Positive kernels for the spin-1 chain with Ising couplings 2/(r² + 1), a transverse field and short-range Ising bonds

Each site n ∈ ℤ has a spin Sₙ of length 1 (ħ = 1), and

H = Σₙ Σᵣ J(r) SˣₙSˣₙ₊ᵣ + Σₙ [−0.5 Sᶻₙ − 1.5 SˣₙSˣₙ₊₁],

with J(r) = 2/(r² + 1) for every r ≥ 1. Bound the ground-state energy per site, e, with no cut-off on the range.

Bounds are rounded outwards (lower ones down, upper ones up), and each term of a lower bound is rounded down. Gaps and percentages come from the printed numbers.

For a block of ℓ adjacent spins with total spin T, let Q(ℓ) = (Tˣ)² ≥ 0. Summed over positions, it holds each pair at distance r < ℓ with weight 2(ℓ − r), and each (Sˣₙ)² with weight ℓ. Since J = 1, 2/5, 1/5, 2/17, 1/13, 2/37, … is convex, the numbers a(ℓ) = [J(ℓ − 1) − 2J(ℓ) + J(ℓ + 1)]/2 are positive: a(4) = 23/1105, a(5) = 73/8177, a(6) ≈ 0.00441, a(7) ≈ 0.00241, …. Per site, the sum of a(ℓ)Q(ℓ) over ℓ ≥ 4 is ½G(0) (Sˣₙ)² + Σᵣ G(r) SˣₙSˣₙ₊ᵣ, where G equals J for r ≥ 3 and continues inwards along a straight line, G(2) = 24/85, G(1) = 31/85 and G(0) = 38/85. G is called a positive kernel because this operator is nonnegative.

Taking that operator out of H leaves J − G = 54/85 at r = 1 and 2/17 at r = 2, the short-range terms, and the self-energy −(19/85) (Sˣₙ)². This is the sum of the translates of

K = −(147/340) (Sˣ₁Sˣ₂ + Sˣ₂Sˣ₃) + (2/17) Sˣ₁Sˣ₃ − (1/6) (Sᶻ₁ + Sᶻ₂ + Sᶻ₃) − (19/255) [(Sˣ₁)² + (Sˣ₂)² + (Sˣ₃)²],

and so at least K's lowest level per site. The sectors of K begin at −1.05642 for even parity of the number of steps down from all spins up and −1.054 for odd. So e ≥ −1.0565.

A matrix-product state of bond dimension 24, with blocks of over 49 spins bounded piecewise by Cauchy–Schwarz, gives e ≤ −0.674. It has ⟨Q(4)⟩ = 3.48, ⟨Q(5)⟩ = 2.68, ⟨Q(6)⟩ = 1.84, ⟨Q(7)⟩ = 1.77 and ⟨Q(12)⟩ = 3.66. Its Σ a(ℓ)⟨Q(ℓ)⟩ over 4 ≤ ℓ ≤ 49 is 0.126, which is 33% of the gap from −0.674 down to −1.0565.

Using only blocks with ℓ ≥ 6 gives G(0), …, G(4) ≈ 0.1913, 0.1684, 0.1455, 0.1227, 0.09979, so J − G ≈ 0.8316, 0.2545, 0.0773, 0.0179. Sharing each remaining term unevenly among its copies on five spins gives

K = −0.12 Sˣ₁Sˣ₂ − 0.2142 Sˣ₂Sˣ₃ − 0.2142 Sˣ₃Sˣ₄ − 0.12 Sˣ₄Sˣ₅ + 0.1 Sˣ₁Sˣ₃ + 0.0545 Sˣ₂Sˣ₄ + 0.1 Sˣ₃Sˣ₅ + 0.03865 Sˣ₁Sˣ₄ + 0.03865 Sˣ₂Sˣ₅ + 0.0179 Sˣ₁Sˣ₅ − 0.06 Sᶻ₁ − 0.14 Sᶻ₂ − 0.1 Sᶻ₃ − 0.14 Sᶻ₄ − 0.06 Sᶻ₅ − 0.04 (Sˣ₂)² − 0.0156 (Sˣ₃)² − 0.04 (Sˣ₄)².

The sectors of K begin at −0.7340 for even parity and −0.718 for odd. So e ≥ −0.7340 − 0.0003 (rounding of the couplings) = −0.7343.

Below, couplings that fit in a cluster are bounded by minimizing over density matrices with equal left and right marginals. The longer ones are each set to their least value, −J(r), or absorbed in a kernel that equals J at those distances. It is the straight line, or an optimized one that may hold any squares of weighted sums of 25 adjacent spins. A gap is the distance to −0.674 as a fraction of |e| ≈ 0.674.

spins | ΣJ beyond the cluster | bond by bond | gap | straight line | gap | optimized | gap | its time
3 | 0.75 | −1.389 | 106% | −1.045 | 55% | −0.757 | 12% | 0.07 s
4 | 0.55 | −1.265 | 88% | −0.772 | 15% | −0.725 | 7.6% | 0.1 s
5 | 0.44 | −1.169 | 73% | −0.723 | 7.3% | −0.709 | 5.2% | 3 s

Altogether −0.709 ≤ e ≤ −0.674. The lower bound comes from the table's optimized entry for five spins, by a separate certificate that is not printed. On five spins the optimized kernel leaves a gap of 0.035, 14 times smaller than the 0.495 from bounding far bonds one by one. The kernels there, and the uncertified means of SˣₙSˣₙ₊ᵣ, are:

r | J | straight-line G | optimized G | mean with the optimized G | in the trial state
0 | – | 0.191 | 0.151 | – | –
1 | 1.0 | 0.168 | 0.127 | 0.330 | 0.342
2 | 0.40 | 0.146 | 0.123 | −0.172 | −0.166
3 | 0.20 | 0.123 | 0.111 | −0.513 | −0.527
4 | 0.12 | 0.100 | 0.084 | −0.422 | −0.442